Charge transfer with five strictly correlated electrons on 10 sites of a triangular lattice

A finite lattice model has five electrons, at most one per site. Along two unit vectors at 60°, the sites are A (3,0), B (3,1), C (1,2), D (2,2), E (3,2), F (0,3), G (1,3), H (2,3), J (3,3), K (0,4):

     A
      B
   C D E
  F G H J
   K

The softened Coulomb pair energy 500/√(r² + 9) is rounded to w = 158, 144, 139, 125, 118, 107 at squared distances r² = 1, 3, 4, 7, 9, 13. For 0 ≤ x ≤ 0.9 the mean occupations are ρ = A x, B 0.5, C 0.6, D 0.8, E 0.6, F 0.4, G 0.9 − x, H 0.6, J 0.3, K 0.3. A plan is a mixture of configurations (lists of occupied sites) with these means, and V(x) is the least mean repulsion of any plan.

The pair energies are
    B   C   D   E   F   G   H   J   K
A 158 139 144 139 118 125 125 118 107
B     144 158 158 125 139 144 139 118
C         158 139 158 158 144 125 144
D             158 144 158 158 144 139
E                 125 144 158 158 125
F                     158 139 118 158
G                         158 139 158
H                             158 144
J                                 125

Lower bounds. For a potential u on the sites, let c be the least of repulsion minus summed u over the 252 configurations. Averaging over a plan gives V(x) ≥ c + Σ u_i ρ_i(x), a line of slope u_A − u_G. Each u below is optimal at the stated x, and a configuration that attains c is in brackets.
1. At x = 0, u = (0, 57, 86, 111, 76, 53, 111, 97, 38, 45) has c = 1416 − 364 = 1052 (ADGHK) and Σuρ = 418.7 − 111x, so V ≥ 1470.7 − 111x.
2. At x = 0.9, u = (28, 79, 75, 103, 74, 21, 67, 72, 25, 0) has c = 1384 − 274 = 1110 (ABCGJ) and Σuρ = 330.7 − 39x, so V ≥ 1440.7 − 39x.
3. Lines 1 and 2 cross at x ≈ 0.42, where u = (0, 56, 73, 104, 70, 33, 85, 82, 25, 17) has c = 1429 − 310 = 1119 (ACEGH) and Σuρ = 348.5 − 85x, so V ≥ 1467.5 − 85x.
4. Lines 1 and 3 cross at x ≈ 0.12, where u = (0, 56, 80, 106, 72, 42, 94, 84, 27, 28) has c = 1397 − 300 = 1097 (ADEGK) and Σuρ = 372.3 − 94x, so V ≥ 1469.3 − 94x.
5. Lines 2 and 3 cross at x ≈ 0.58, where u = (7, 61, 64, 92, 56, 19, 68, 66, 9, 0) has c = 1434 − 266 = 1168 (ABCGH) and Σuρ = 287.2 − 61x, so V ≥ 1455.2 − 61x.
6. Lines 1 and 4 cross at x ≈ 0.08, where u = (0, 56, 89, 108, 72, 53, 105, 93, 34, 39) has c = 1366 − 300 = 1066 (ADFGJ) and Σuρ = 404.4 − 105x, so V ≥ 1470.4 − 105x.
7. Lines 3 and 5 cross at x ≈ 0.51, where u = (1, 55, 61, 89, 53, 19, 68, 63, 6, 0) has c = 1389 − 206 = 1183 (ABFGH) and Σuρ = 275.5 − 67x, so V ≥ 1458.5 − 67x.
8. Lines 2 and 5 cross at x ≈ 0.66, where u = (21, 75, 71, 99, 70, 19, 68, 73, 23, 0) has c = 1434 − 308 = 1126 (ABCGH) and Σuρ = 320.8 − 47x, so V ≥ 1446.8 − 47x.
9. Lines 2 and 8 cross at x ≈ 0.76, where u = (25, 76, 75, 100, 71, 21, 67, 72, 22, 0) has c = 1434 − 315 = 1119 (ABCGH) and Σuρ = 324.1 − 42x, so V ≥ 1443.1 − 42x.
10. Lines 8 and 9 cross at x = 0.74, where u = (21, 74, 71, 98, 69, 19, 67, 72, 22, 0) has c = 1434 − 305 = 1129 (ABCGH) and Σuρ = 317.1 − 46x, so V ≥ 1446.1 − 46x.

Upper bounds. At both ends, and wherever the highest line changes, a plan attains it:
x = 0: 0.3 CDEGH + 0.2 BDFGJ + 0.1 BCEGK + 0.1 BCGJK + 0.1 BDFGH + 0.1 CDEHK + 0.1 DEFGH costs 0.3·1533 + 0.2·1422 + 0.1·1427 + 0.1·1389 + 0.1·1481 + 0.1·1467 + 0.1·1500 = 1470.7.
Lines 1 and 6, x = 0.3/6 = 0.05: 0.3 CDEGH + 0.25 BDFGJ + 0.15 CDEHK + 0.1 BCEGK + 0.1 BDFGH + 0.05 AEFGH + 0.05 BCGJK costs 0.3·1533 + 0.25·1422 + 0.15·1467 + 0.1·1427 + 0.1·1481 + 0.05·1389 + 0.05·1389 = 1465.15.
Lines 6 and 4, x = 1.1/11 = 0.1: 0.3 BDFGJ + 0.3 CDEGH + 0.1 AEFGH + 0.1 BCDHK + 0.1 BCEGK + 0.1 CDEHK costs 0.3·1422 + 0.3·1533 + 0.1·1389 + 0.1·1451 + 0.1·1427 + 0.1·1467 = 1459.9.
Lines 4 and 3, x = 1.8/9 = 0.2: 0.3 CDEGH + 0.2 AEFGH + 0.2 BCDJK + 0.1 BCDHK + 0.1 BDEFG + 0.1 BDFGJ costs 0.3·1533 + 0.2·1389 + 0.2·1394 + 0.1·1451 + 0.1·1467 + 0.1·1422 = 1450.5.
Lines 3 and 7, x = 9/18 = 0.5: 0.3 ADEFH + 0.2 ACEGH + 0.2 BCDJK + 0.1 BCDGJ + 0.1 BCDHK + 0.1 BDEFG costs 0.3·1408 + 0.2·1429 + 0.2·1394 + 0.1·1462 + 0.1·1451 + 0.1·1467 = 1425.
Lines 7 and 5, x = 3.3/6 = 0.55: 0.35 ADEFH + 0.15 ACEGH + 0.15 BCDGJ + 0.15 BCDJK + 0.1 BCDEK + 0.05 ABFGH + 0.05 BCDHK costs 0.35·1408 + 0.15·1429 + 0.15·1462 + 0.15·1394 + 0.1·1441 + 0.05·1389 + 0.05·1451 = 1421.65.
Lines 5 and 8, x = 8.4/14 = 0.6: 0.4 ADEFH + 0.2 BCDJK + 0.1 ABCGH + 0.1 ACEGH + 0.1 BCDEK + 0.1 BCDGJ costs 0.4·1408 + 0.2·1394 + 0.1·1434 + 0.1·1429 + 0.1·1441 + 0.1·1462 = 1418.6.
Lines 8 and 10, x = 0.7: 0.4 ADEFH + 0.2 BCDEK + 0.1 ABCGH + 0.1 ABCGJ + 0.1 ACDHJ + 0.1 BCDJK costs 0.4·1408 + 0.2·1441 + 0.1·1434 + 0.1·1384 + 0.1·1413 + 0.1·1394 = 1413.9.
Lines 10 and 9, x = 3/4 = 0.75: 0.35 ADEFH + 0.25 BCDEK + 0.15 ACDHJ + 0.1 ABCGJ + 0.05 ABCGH + 0.05 ABCJK + 0.05 ABDFH costs 0.35·1408 + 0.25·1441 + 0.15·1413 + 0.1·1384 + 0.05·1434 + 0.05·1317 + 0.05·1413 = 1411.6.
Lines 9 and 2, x = 2.4/3 = 0.8: 0.3 ADEFH + 0.2 BCDEK + 0.1 ABCGJ + 0.1 ABCJK + 0.1 ABDFH + 0.1 ACDEH + 0.1 ACDHJ costs 0.3·1408 + 0.2·1441 + 0.1·1384 + 0.1·1317 + 0.1·1413 + 0.1·1462 + 0.1·1413 = 1409.5.
x = 0.9: 0.3 ACDEH + 0.2 ABCJK + 0.2 ADEFH + 0.1 ABDFH + 0.1 ABDFJ + 0.1 BCDEK costs 0.3·1462 + 0.2·1317 + 0.2·1408 + 0.1·1413 + 0.1·1366 + 0.1·1441 = 1405.6.
Mixing neighbouring plans attains it in between, so V is exact throughout. Its greatest sag below its end-to-end chord is 9.53, and relative to that the largest gap was 80% with 2 lines, 18% with 3 or 4, 8.7% with 5 to 7, 1.2% with 8 and 0.42% with 9.

At a kink two potentials are optimal, so their difference stops a combination of counts n from fluctuating:
x | slope | in every optimal plan
0.05 | −111 → −105 | 7n(C) + 4n(AF) + 3n(B) + n(D) − 2n(GK) = 6
0.1 | −105 → −94 | 11n(ABE) + 9n(D) + 4n(J) + 2n(CH) = 24, and also n(ABDE) = 2
0.2 | −94 → −85 | 2n(AB) − 5n(C) − 7n(FG) − 9n(K) = −12, and also n(CFGK) = 2
0.5 | −85 → −67 | 18n(A) + 16n(B) + 5n(C) + 3n(F) + 2n(D) − 2n(HJ) = 21, and also n(AB) = 1
0.55 | −67 → −61 | n(AB) − n(FGK) = 0
0.6 | −61 → −47 | 2n(FGK) + n(CDH) = 4
0.7 | −47 → −46 | n(ACFK) = 2
0.75 | −46 → −42 | 2n(AC) + n(BDEF) = 5
0.8 | −42 → −39 | n(ABDEJ) = 3
For any bias b between −85 and −67, V(x) − bx is least at x = 0.5.